Envelope bounds from Coulomb and oscillator tangents

(a) A particle in four dimensions has H = −∇² + V with V = r/2 − 4/√r (ħ²/2m = 1). E(n, ℓ) is the level with n radial nodes and angular momentum ℓ. Enclose E(0, 0), E(0, 4) and E(2, 1).
(b) As in (a), with V = 2r − 4/√r.
(c) As in (a), with V = 4r − 4/√r.

Bounds are rounded outwards (lower ones down, upper ones up). Percentage gaps come from the rounded numbers as printed.

(a) Here V′ = 1/2 + 2/r^(3/2), and
  (r²V′)′ = 1/√r + r ≥ 0
  (V′/r)′ = −5/r^(7/2) − 1/(2r²) ≤ 0
So V is convex in −1/r and concave in r². It lies above each tangent A − Z/r, with levels A − Z²/(2n + 2ℓ + 3)², and below each tangent B + ω²r², with levels B + ω(4n + 2ℓ + 4).

E(0, 0). The best Coulomb contact solves r³V′ = 9/2, near r = 1.37. At r = 36/25, Z = r²V′ = 2148/625 and A = V + rV′ = −17/75, so E ≥ −17/75 − (716/625)² > −1.54. For the oscillator r³V′ = 8 near 1.83. At r = 16/9, ω² = V′/(2r) = 387/1024 and B = V − rV′/2 = −119/36, so E ≤ −119/36 + 4√(387/1024) = 3√43/8 − 119/36 < −0.84.

E(0, 4). The best Coulomb contact solves r³V′ = 121/2, near r = 4.38. At r = 289/64, Z = r²V′ = 118337/8192 and A = V + rV′ = 3889/1088, so E ≥ 3889/1088 − (118337/90112)² > 1.84. For the oscillator r³V′ = 72 near 4.69. At r = 121/25, ω² = V′/(2r) = 45775/644204 and B = V − rV′/2 = −1169/1100, so E ≤ −1169/1100 + 12√(45775/644204) < 2.14.

E(2, 1). The best Coulomb contact solves r³V′ = 81/2, near r = 3.74. At r = 4, Z = r²V′ = 12 and A = V + rV′ = 3, so E ≥ 3 − (4/3)² = 11/9 > 1.22. For the oscillator r³V′ = 98 near 5.28. At r = 49/9, ω² = V′/(2r) = 4059/67228 and B = V − rV′/2 = −197/252, so E ≤ −197/252 + 14√(4059/67228) < 2.66.

The bounds, and their gap as a share of the state's kinetic energy, are
level | lower | upper | numerical (uncertified) | kinetic energy (uncertified) | gap
E(0, 0) | −1.54 | −0.84 | −1.225 | 1.25 | 56%
E(0, 4) | 1.84 | 2.14 | 2.025 | 1.63 | 18%
E(2, 1) | 1.22 | 2.66 | 2.154 | 1.73 | 83%

(b) Here V′ = 2 + 2/r^(3/2), and
  (r²V′)′ = 1/√r + 4r ≥ 0
  (V′/r)′ = −5/r^(7/2) − 2/r² ≤ 0
So V is convex in −1/r and concave in r².

E(0, 0). The best Coulomb contact solves r³V′ = 9/2, near r = 1.05. At r = 1, Z = r²V′ = 4 and A = V + rV′ = 2, so E ≥ 2 − (4/3)² = 2/9 > 0.22. For the oscillator r³V′ = 8 near 1.35. At r = 36/25, ω² = V′/(2r) = 8525/7776 and B = V − rV′/2 = −409/150, so E ≤ −409/150 + 4√(8525/7776) < 1.47.

E(0, 4). The best Coulomb contact solves r³V′ = 121/2, near r = 2.93. At r = 289/100, Z = r²V′ = 100521/5000 and A = V + rV′ = 4413/425, so E ≥ 4413/425 − (100521/55000)² > 7.04. For the oscillator r³V′ = 72 near 3.12. At r = 49/16, ω² = V′/(2r) = 6512/16807 and B = V − rV′/2 = 23/112, so E ≤ 23/112 + 12√(6512/16807) < 7.68.

E(2, 1). The best Coulomb contact solves r³V′ = 81/2, near r = 2.53. At r = 64/25, Z = r²V′ = 10192/625 and A = V + rV′ = 899/100, so E ≥ 899/100 − (10192/5625)² > 5.70. For the oscillator r³V′ = 98 near 3.49. At r = 81/25, ω² = V′/(2r) = 21350/59049 and B = V − rV′/2 = 104/225, so E ≤ 104/225 + 14√(21350/59049) < 8.89.

The bounds, and their gap as a share of the state's kinetic energy, are
level | lower | upper | numerical (uncertified) | kinetic energy (uncertified) | gap
E(0, 0) | 0.22 | 1.47 | 0.918 | 2.22 | 56%
E(0, 4) | 7.04 | 7.68 | 7.466 | 3.65 | 18%
E(2, 1) | 5.70 | 8.89 | 7.944 | 3.89 | 82%

(c) Here V′ = 4 + 2/r^(3/2), and
  (r²V′)′ = 1/√r + 8r ≥ 0
  (V′/r)′ = −5/r^(7/2) − 4/r² ≤ 0
So V is convex in −1/r and concave in r².

E(0, 0). The best Coulomb contact solves r³V′ = 9/2, near r = 0.890. At r = 121/144, Z = r²V′ = 24145/5184 and A = V + rV′ = 899/198, so E ≥ 899/198 − (24145/15552)² > 2.13. For the oscillator r³V′ = 8 near 1.12. At r = 1, ω² = V′/(2r) = 3 and B = V − rV′/2 = −3, so E ≤ −3 + 4√3 < 3.93.

E(0, 4). The best Coulomb contact solves r³V′ = 121/2, near r = 2.37. At r = 625/256, Z = r²V′ = 441825/16384 and A = V + rV′ = 14601/800, so E ≥ 14601/800 − (441825/180224)² > 12.24. For the oscillator r³V′ = 72 near 2.52. At r = 64/25, ω² = V′/(2r) = 28725/32768 and B = V − rV′/2 = 399/200, so E ≤ 399/200 + 12√(28725/32768) < 13.24.

E(2, 1). The best Coulomb contact solves r³V′ = 81/2, near r = 2.05. At r = 49/25, Z = r²V′ = 11354/625 and A = V + rV′ = 2494/175, so E ≥ 2494/175 − (11354/5625)² > 10.17. For the oscillator r³V′ = 98 near 2.81. At r = 25/9, ω² = V′/(2r) = 2493/3125 and B = V − rV′/2 = 23/9, so E ≤ 23/9 + 14√(2493/3125) < 15.06.

The bounds, and their gap as a share of the state's kinetic energy, are
level | lower | upper | numerical (uncertified) | kinetic energy (uncertified) | gap
E(0, 0) | 2.13 | 3.93 | 3.210 | 3.16 | 57%
E(0, 4) | 12.24 | 13.24 | 12.930 | 5.61 | 18%
E(2, 1) | 10.17 | 15.06 | 13.757 | 5.96 | 82%